A moment hierarchy for spins 1 on a polyhedron of 20 triangles and 6 hexagons

All 24 sites have spin s = 1. H = Σ J Sᵢ·Sⱼ over 48 bonds:
J = 1 on the path 1–2–…–24, 1–3, 1–4, 1–11, 2–11, 2–24, 3–24, 4–6, 5–19, 5–20, 6–8, 7–9, 7–10, 8–17, 9–17, 10–12, 12–14, 13–15, 13–23, 14–16, 15–23, 16–18, 18–21, 19–21, 20–22, 22–24
It has 2.8×10¹¹ states and 24 site symmetries. Enclose its ground-state energy E₀.

Bounds are rounded outwards (lower ones down, upper ones up). Gaps and percentages come from the printed bounds.

Luttinger–Tisza. The matrix J has det(x − J) = x⁶(x + 2)⁸(x − 2)³(x − 4)(x² − 2x − 4)³. Its lowest eigenvalue is −2 (8-fold), so J + μ ⪰ 0 for μ = 2. Then H + ½Σ μSᵢ² is a sum of squares, and E₀ ≥ −½Σ μ s(s+1) = −½(24×2×2) ≥ −48.000. With s² instead, unentangled states have ⟨H⟩ ≥ −24.000.

Or split H into solvable pieces and their symmetry images, and add up the minima. S(A) sums the spins on the sites A:
  0.5 S(1,2,11)² ≥ 0 [12 images]
  0.5 S(4,5,6)² ≥ 0; likewise S(10,11,12)², S(16,17,18)² and S(22,23,24)²
Subtract the squares' s(s+1) terms, 24×2 = 48. So E₀ ≥ −48.

Singlets on 1–11, 2–24, 3–4, 5–19, 6–8, 7–10, 9–17, 12–13, 14–16, 15–23, 18–21, 20–22 give E₀ ≤ −12×2 = −24.

Matrix-product states of spin 0 keeping 10, 30, 100 and 300 multiplets (58 s) certify E₀ ≤ −32.191, −33.132, −33.673 and −33.819. From below, minimize ⟨H⟩ over moments that obey ⟨O†O⟩ ≥ 0 for O in a growing span of operators, and two commutator conditions that any ground state meets. Quadratics are Sᵢ·Sⱼ, Sᵢ×Sⱼ and the symmetric traceless tensors SᵢᵃSⱼᵇ (also with i = j). Gaps are relative to the best trial energy, −33.819:
  the identity and the 24 spins, which is Luttinger–Tisza with the best μ (17 moments, <0.1 s): E₀ ≥ −48.000, gap 42%
  + quadratics on the 48 bonds (232 moments, 0.1 s): E₀ ≥ −37.562, gap 11%
  + quadratics on 120 pairs within distance 2 (873 moments, 2 s): E₀ ≥ −37.210, gap 10%
  + quadratics on all 276 pairs (1704 moments, 16 s): E₀ ≥ −36.892, gap 9.1%
  + ⟨[H, Sᵢ·Sⱼ×Sₖ]⟩ = 0 (1704 moments, 22 s): E₀ ≥ −36.854, gap 9.0%
  + ⟨[O†, [H, O]]⟩ ≥ 0 (1704 moments, 55 s): E₀ ≥ −36.316, gap 7.4%
So −1.5132 ≤ E₀/24 ≤ −1.4091. Entanglement gains at least −24 + 33.819 = 9.819, and the enclosure's width, 2.497, is 25% of that.

The quadratics gain 11.108 in reaching −36.892. That bound falls to −37.907 (9% of the gain lost) without Sᵢ·Sⱼ, falls to −43.769 (62% of the gain lost) without Sᵢ×Sⱼ and falls to −37.039 (1% of the gain lost) without the tensors.

Uncertified mean ⟨Sᵢ·Sⱼ⟩ in the last relaxation (trial state in brackets), for 138 of the 276 pairs:
  distance 1: −0.542 (−0.640) on 12 pairs like 1–2, −0.884 (−0.752) on 24 pairs like 1–4, −0.717 (−0.674) on 12 pairs like 4–5
  distance 2: 0.284 (0.425) on 24 pairs like 1–5, 0.289 (−0.003) on 24 pairs like 1–6, 0.592 (0.745) on 12 pairs like 1–24, 0.043 (−0.256) on 12 pairs like 4–11
  distance 3: −0.298 (0.106) on 6 pairs like 1–7
  distance 4: 0.269 (0.365) on 12 pairs like 1–15
The pieces' gap of 42% arises as the trial state's unrounded correlations give 0.5 S(1,2,11)² ≈ 0.86 against 0 and 0.5 S(4,5,6)² ≈ 0.98 against 0.

With ⟨H⟩ at most the trial energy, quadratics and commutators certify that in any ground state ⟨Sᵢ·Sⱼ⟩, averaged over the 12 pairs like 1–2, is in [−0.853, 0.182], which leaves its sign open. Likewise S(S+1) ≤ 20.3, so the total spin is at most 4.